A lower bound on the ⁴P° energy of Co²⁴⁺, starting from three moments of the distance between electrons

In Co²⁴⁺, N = 3 electrons move around a fixed nucleus of charge Z = 27. In atomic units their nonrelativistic Hamiltonian is H = Σ h_i + Σ 1/r_ij, with h = −½∇² − Z/r and the second sum over the 3 pairs. We bound E, the lowest energy with total spin S = 3/2, orbital angular momentum L = 1 and odd parity, in the continuum and not just in a basis set. H conserves those and the z components of S and L, so we fix them all. States and levels of H always mean those of this sector. Working is shown rounded, but the final bounds have been verified in interval arithmetic from the exact integrals. Bounds on E are rounded outwards, and the windows between them come from the printed numbers. Some other working uses unrounded values, so its last digits may not match, and a number printed as zero may only be small.

Shells and pairs
The levels of h are −Z²/2n², which is −364.5 for the K shell (1s) and −91.125 for the L shell (2s and 2p). Call everything orthogonal to them external, or X. There h ≥ −Z²/18 = −40.50. All the spins are parallel, so the K shell holds at most one electron. The lowest occupation of the shells is KL², with a one-electron energy of −(3/4)Z² = −546.75. Its only ⁴P° term comes from the configuration 1s 2s 2p.

The mean of any function of r₁₂ in a pair state is a combination of the direct and exchange radial integrals F^k and G^k of its k-th Legendre component. For Z = 1 these are:
integral | r₁₂ | 1/r₁₂ | 1/r₁₂²
F⁰(1s,2s) | 1007/162 | 17/81 | 0.09007
G⁰(1s,2s) | −896/19683 | 16/729 | 512/10935
F⁰(1s,2p) | 2549/486 | 59/243 | 0.08833
G¹(1s,2p) | −896/2187 | 112/2187 | 256/3645
F⁰(2s,2p) | 2001/256 | 83/512 | 17/420
G¹(2s,2p) | −837/256 | 45/512 | 3/56

They scale as 1/Z, Z and Z². Here are the pair states at Z = 27, with the mean number of pairs that the ⁴P° term has in each.
pair | number | integrals | ⟨r₁₂⟩ | ⟨1/r₁₂⟩ | ⟨1/r₁₂²⟩
1s2s ³S | 1 | F⁰ − G⁰ | 0.2319 | 5.074 | 31.53
1s2p ³P° | 1 | F⁰ − (1/3)G¹ | 0.1993 | 6.095 | 47.33
2s2p ³P° | 1 | F⁰ − (1/3)G¹ | 0.3299 | 3.586 | 16.49

The upper bound
Summed over the pairs, the repulsion is 5.074 + 6.095 + 3.586 = 14.75, so the hydrogenic state has the energy −532.00. With Z − q in place of Z in its orbitals, it has −(3/4)(Z² − q²) + 0.5465(Z − q). That is least at q = 0.364, and gives E ≤ −532.09. Hydrogenic orbitals with the separate charges 27 for 1s, 26.4 for 2s and 26 for 2p, made orthogonal in order of n, give E ≤ −532.20.

A first lower bound
Bazley's inequality says that 1/r₁₂ ≥ Π(Π r₁₂ Π)⁻¹Π for any projector Π on pair states. For each pair we may choose Π according to where the other electrons are, since that commutes with everything that acts on the pair. Take Π to project on the KL or LL pair states, whichever makes the number of K electrons 1, and Π = 0 if neither does. The resulting Hamiltonian conserves the occupation of the shells. With one K electron, each pair within the K and L shells keeps a repulsion of 1/⟨r₁₂⟩. All other pairs keep nothing.

In KL² the repulsion kept is 4.312 + 5.017 + 3.032 = 12.36, which gives an energy of −534.39. Each other occupation that occurs in the sector has a floor under its energy.
occupation | one-electron energy ≥ | lowest term | repulsion kept | floor
KLX | −496.12 | 1s 2s ³S | 4.31 | −491.81
KX² | −445.50 | – | 0 | −445.50
L²X | −222.75 | – | 0 | −222.75
LX² | −172.12 | – | 0 | −172.12
The only remaining occupation that symmetry doesn't rule out is X³, with a floor of −121.50.
Every floor is higher, so E ≥ −534.39.

Spending the spare energy
The other occupations have energy to spare, and we can trade it for more repulsion in the lowest one. Write V = 1/r₁₂, W = Π(Π r₁₂ Π)⁻¹Π and Q = 1 − Π. Bazley's inequality loses Δ = ΠVΠ − W. For any operator Y, expanding (1 − r₁₂Y)†V(1 − r₁₂Y) ≥ 0 gives V ≥ Y + Y† − Y†r₁₂Y. With Y = (1 − τ)W + τVΠ, that is V ≥ ΠVΠ − (1 − τ)²Δ + τ(QVΠ + ΠVQ). The last term takes the pair out of Π, and we remove it by completing a square with any κ > 0:
V ≥ ΠVΠ − (1 − τ)²Δ − τ²σ²/κ − κQ, where σ² = ΠV²Π − (ΠVΠ)².
The best τ is Δκ/(Δκ + σ²), which recovers τΔ. In return, a pair that is outside Π now attracts with strength κ. We use this only where the other electrons' shells are those of KL² less a pair in Π, with its own κ and τ for KL and LL pairs, and keep Bazley's inequality elsewhere.

For example, 1s2p ³P° has Δ = 6.095 − 1/0.1993 = 1.08 and σ² = 47.33 − 6.095² = 10.2. For small κ a class of pairs recovers about κΔ²/σ². Q can be divided as well. Let a pair with both electrons external pay κ′ in place of κ. If σ′² is the share of σ² that comes from such states, then σ²/κ becomes (σ² − σ′²)/κ + σ′²/κ′. Finding σ′² takes further exact integrals, beyond the three moments. Summed over the pairs:
pairs | Δ | σ² | σ′² | Δ²/σ²
KL | 1.84 | 16.0 | 3.91 | 0.21
LL | 0.554 | 3.63 | 1.16 | 0.085

Each other occupation pays for every pair whose removal leaves the same shells as removing a pair from KL². Its spare energy, the height of its floor above −534.39, has to cover both that payment and the gain in the bound.
occupation | spare energy | payment
KLX | 42.58 | κ_KL + κ_LL
KX² | 88.89 | κ′_LL
L²X | 311.6 | 2κ_KL
LX² | 362.3 | κ′_KL

The occupation with the least to spare for each payment is KLX. A unit of its spare energy buys at first 0.21 from KL pairs or 0.085 from LL pairs, if κ′ = κ. We optimize the prices in several forms, to two digits, and note which occupation has the least left over.
form | κ_KL | κ_LL | κ′_KL | κ′_LL | least left over | gain
all equal | 20 | 20 | 20 | 20 | KLX | 1.70
only KL pairs | 41 | 0 | 41 | 0 | KLX | 1.52
only LL pairs | 0 | 42 | 0 | 42 | KLX | 0.48
κ′ = κ in each class | 29 | 11 | 29 | 11 | KLX | 1.76
all free | 29 | 11 | 360 | 87 | KX² | 1.88

The proof
KL pairs: σ²/κ is 12.0/29 + 3.91/360 = 0.426, so take τ = 0.81 ≈ 1.84/(1.84 + 0.426). The loss is 0.19²·1.84 + 0.81²·0.426 = 0.346.
LL pairs: σ²/κ is 2.47/11 + 1.16/87 = 0.238, so take τ = 0.70 ≈ 0.554/(0.554 + 0.238). The loss is 0.30²·0.554 + 0.70²·0.238 = 0.166.
So KL² keeps a repulsion of 14.75 − 0.51 = 14.24, for an energy of −532.51. After paying, the lowest other floors are −445.50 − 87 = −532.50 for KX², −172.12 − 360 = −532.12 for LX² and −491.81 − 29 − 11 = −531.81 for KLX.

Result
−532.51 ≤ E ≤ −532.20. The window of 0.31 is 2.1% of the hydrogenic state's repulsion, where Bazley's inequality alone left 2.19.